Critical couplings of the well sech²(r)/r in four dimensions, from Birman–Schwinger traces

In the continuum in four dimensions, H = −∇² − g v(r) (ħ = 1, mass ½), with v(r) = sech²(r)/r. Bound states with ℓ = 0 appear at couplings g₁ < g₂ < …. Bound the first two from the sums Tₙ = Σⱼ gⱼ⁻ⁿ, then repeat for ℓ = 1 and for ℓ = 2.

Bounds are rounded outwards (lower ones down, upper ones up). Percentages come from the printed numbers.

At zero energy the radial function is f, with f″ + 3f′/r = −g v f and f(0) = 1. It decays when the Jost function D(g) = f(∞) vanishes. Expanding f = Σ(−g)ⁿfₙ gives f₀ = 1 and fₙ₊₁(r) = ∫₀^r s v(s) [1 − (s/r)²] fₙ(s) ds/2, and these nested integrals were enclosed with piecewise Taylor polynomials in 0.4 s. With D = Σ(−g)ⁿdₙ:

d₁ = ∫ r v dr/2 ≈ 0.5000000
d₂ ≈ 0.09256459, d₃ ≈ 0.009062453, d₄ ≈ 0.0005511687, d₅ ≈ 0.00002288039, d₆ ≈ 6.900686×10⁻⁷

Decimals are shown rounded, and later steps use unrounded values. D is the determinant Π(1 − g/gⱼ) of a positive kernel, so T₁ = d₁, T₂ = d₁T₁ − 2d₂, and so on by Newton's identities:

T₂ ≈ 0.25000000 − 0.18512918 ≈ 0.06487082
T₃ ≈ 0.03243541 − 0.04628230 + 0.02718736 ≈ 0.01334047
T₄ ≈ 0.006670237 − 0.006004741 + 0.004531227 − 0.002204675 ≈ 0.002992048
T₅ ≈ 0.0006878749, T₆ ≈ 0.0001594222

Positivity means Tₙ^(−1/n) < g₁ < Tₙ₋₁/Tₙ. By Bonferroni's inequalities, the first zero of D cut off at order n is a lower bound for odd n and an upper one for even n. A validated node count gives 4.29619 < g₁ < 4.29620, and brackets give each printed bound's relative error, from the middle of that interval.

n | Tₙ^(−1/n) | Tₙ₋₁/Tₙ | zero at order n
1 | 1.99 (54%) | none | 1.99 (54%)
2 | 3.92 (8.8%) | 7.71 (79%) | none
3 | 4.216 (1.9%) | 4.87 (13%) | 3.47 (19%)
4 | 4.275 (0.49%) | 4.46 (3.8%) | none
5 | 4.2904 (0.13%) | 4.350 (1.3%) | 4.241 (1.3%)
6 | 4.2944 (0.042%) | 4.315 (0.44%) | 4.3024 (0.14%)

Four traces also define a 2×2 Ritz problem, (T₁ − gT₂)(T₃ − gT₄) = (T₂ − gT₃)², or g² − 39.09985g + 152.6512 = 0. Its roots G₁ ≈ 4.39907 and G₂ ≈ 34.701 give g₁ ≤ 4.40, 1.6 times closer than T₃/T₄, and g₂ ≤ 34.8. Taking G₂⁻⁴ ≈ 6.90×10⁻⁷ out of T₄ raises that trace's bound from 4.27570 to g₁ ≥ 4.27595, which removes 1.2% of its error. Taking G₁⁻² ≈ 0.051675 out of T₂ gives g₂ ≥ 8.7, which is 26% below the node count's g₂ ≈ 11.764.

For ℓ = 1, the kernel is [1 − (s/r)⁴]/4:
d₁ = ∫ r v dr/4 ≈ 0.2500000
d₂ ≈ 0.02682170, d₃ ≈ 0.001676858, d₄ ≈ 0.00006974261
T₂ ≈ 0.062500000 − 0.053643406 ≈ 0.008856594
T₃ ≈ 0.0022141485 − 0.0067054258 + 0.0050305747 ≈ 0.0005392974
T₄ ≈ 0.00013482434 − 0.00023754893 + 0.00041921456 − 0.00027897044 ≈ 0.00003751953
Then g² − 111.0530g + 1360.198 = 0, so 12.77 ≤ g₁ ≤ 14.02 and, from T₃, 17.8 ≤ g₂ ≤ 97.1.

For ℓ = 2, the kernel is [1 − (s/r)⁶]/6:
d₁ = ∫ r v dr/6 ≈ 0.1666667
d₂ ≈ 0.01254797, d₃ ≈ 0.0005734775, d₄ ≈ 0.00001802349
T₂ ≈ 0.027777778 − 0.025095932 ≈ 0.002681846
T₃ ≈ 0.00044697434 − 0.00209132764 + 0.00172043238 ≈ 0.00007607908
T₄ ≈ 0.0000126798461 − 0.0000336517128 + 0.0000955795765 − 0.0000720939482 ≈ 2.513762×10⁻⁶
Then g² − 225.4104g + 5755.188 = 0, so 25.1 ≤ g₁ ≤ 29.4 and, from T₄, 30.4 ≤ g₂ ≤ 197.

In these two cases node counts give g₁ ≈ 13.066 and 26.296, and g₂ ≈ 24.695 and 42.057, so g₂/g₁ goes from 2.74 to 1.89 and 1.60. Bargmann's 1/T₁ now falls short of g₁ by 69% and 77%, and T₂^(−1/2) by 19% and 27%. These intervals don't order the second ℓ = 0 level and the first ℓ = 2 level, which the node count puts at g ≈ 11.764 and 26.296.

Where the rounded working above lands on a short decimal, the bound is taken one unit further out, to allow for the digits not shown.